Hydrogen in a spherical cavity with a harmonic potential and a Neumann wall: Temple and Lehmann bounds

In atomic units, H = −½∇² − 1/r + 0.005r² acts in the 3D continuum region r < 5, with ∂ψ/∂r = 0 at r = 5. Enclose E, the lowest level with ℓ = 3. Levels are counted within that sector.

Bounds, including intermediate ones, are rounded outwards (lower ones down, upper ones up). Gaps and percentages come from the printed numbers.

If E < ρ ≤ E₂, the second level, then (H − E)(H − ρ) ≥ 0. That gives Temple's E ≥ ⟨H⟩ − variance/(ρ − ⟨H⟩) whenever ⟨H⟩ < ρ. A polynomial with one node whose local energy Hψ/ψ is proved to exceed 1.184 shows that E₂ does too. Rounding down, take ρ = 1.18.

Put r = 5x and write the radial function as r³ f(x). On 0 < x < 1,
  Hf = [−4x f″ − 32f′ − (40 − 25x³)f]/(200x).
The measure is x⁸ dx, and f needs f′(1) = −3f(1). The first three basis functions are
  f₁ = 4 − 3x,  Hf₁ = −(8/25)/x + 3/5 + ½x² − (3/8)x³
  f₂ = 5x − 4x²,  Hf₂ = −(4/5)/x + 11/25 + (4/5)x + (5/8)x³ − ½x⁴
  f₃ = 6x² − 5x³,  Hf₃ = −54/25 + (9/5)x + x² + (3/4)x⁴ − (5/8)x⁵
i, j | ⟨fᵢ, fⱼ⟩ | ⟨fᵢ, Hfⱼ⟩ | ⟨Hfᵢ, Hfⱼ⟩
1, 1 | 97/495 | 887/17160 | 613103/40040000
1, 2 | 2/11 | 222701/4504500 | ≈0.0167125590
2, 2 | 73/429 | 88469/1801800 | ≈0.0205093025
1, 3 | 145/858 | 23629/500500 | ≈0.0179080590
2, 3 | 29/182 | 116239/2402400 | ≈0.0238632793
3, 3 | 41/273 | 666789/13613600 | ≈0.0294638877

Alone, f₁ has ⟨H⟩ = 2661/10088 ≈ 0.263779 and variance 0.008561. Subtracting 0.008561/0.9162 ≈ 0.009344 gives E ≥ 0.25443.
The 2×2 secular equation ε² − 1.52948ε + 0.326242 ≈ 0 has roots 0.25623 and 1.2733 (rounded up), so E ≤ 0.25623. Lehmann's vector, which maximizes the Temple bound, is near
  f = 13f₁ − 6f₂ = 52 − 69x + 24x²,
  Hf = (16/25)/x + 129/25 − (24/5)x + (13/2)x² − (69/8)x³ + 3x⁴,
with ⟨H⟩ ≈ 0.2565056 and variance 2.882e-4. Subtracting 2.882e-4/0.9235 ≈ 0.0003121 gives E ≥ 0.256193.
The 3×3 secular equation ε³ − 4.286470ε² + 4.404374ε − 0.8638656 ≈ 0 has roots 0.25621, 1.1852 and 2.8452 (rounded up), so E ≤ 0.25621. Lehmann's vector is near
  f = 22f₁ − 12f₂ + f₃ = 88 − 126x + 54x² − 5x³,
  Hf = (64/25)/x + 144/25 − (39/5)x + 12x² − (63/4)x³ + (27/4)x⁴ − (5/8)x⁵,
with ⟨H⟩ ≈ 0.2563378 and variance 1.321e-4. Subtracting 1.321e-4/0.9237 ≈ 0.0001430 gives E ≥ 0.256194.

More polynomials close the gap, which is given relative to Δ = E₂ − E ≈ 0.928:
functions | Ritz upper | Temple with Ritz's vector | Lehmann lower | gap/Δ | seconds
1 | 0.2638 | 0.2544 | 0.2544 | 0.010 | 0.001
2 | 0.256227 | 0.256123 | 0.256195 | 3.4e-5 | 0.002
3 | 0.2562024 | 0.2561927 | 0.2561953 | 7.7e-6 | 0.003
4 | 0.25620045 | 0.25620005 | 0.25620027 | 1.9e-7 | 0.005
6 | 0.25620040203 | 0.25620040163 | 0.25620040173 | 3.2e-10 | 0.008

At ρ = 1.18, raising the lower bound from 0.2561953 to 0.25620040173 closes 72% of the 3-function gap.

The sector's lowest level of H + g/r is concave in g, with slope ⟨1/r⟩. Local-energy bounds put it above 0.280749 at g = 0.1, above 0.231602 at g = −0.1 and below 0.256201 at g = 0. The two chords give 0.24548 ≤ ⟨1/r⟩ ≤ 0.24599.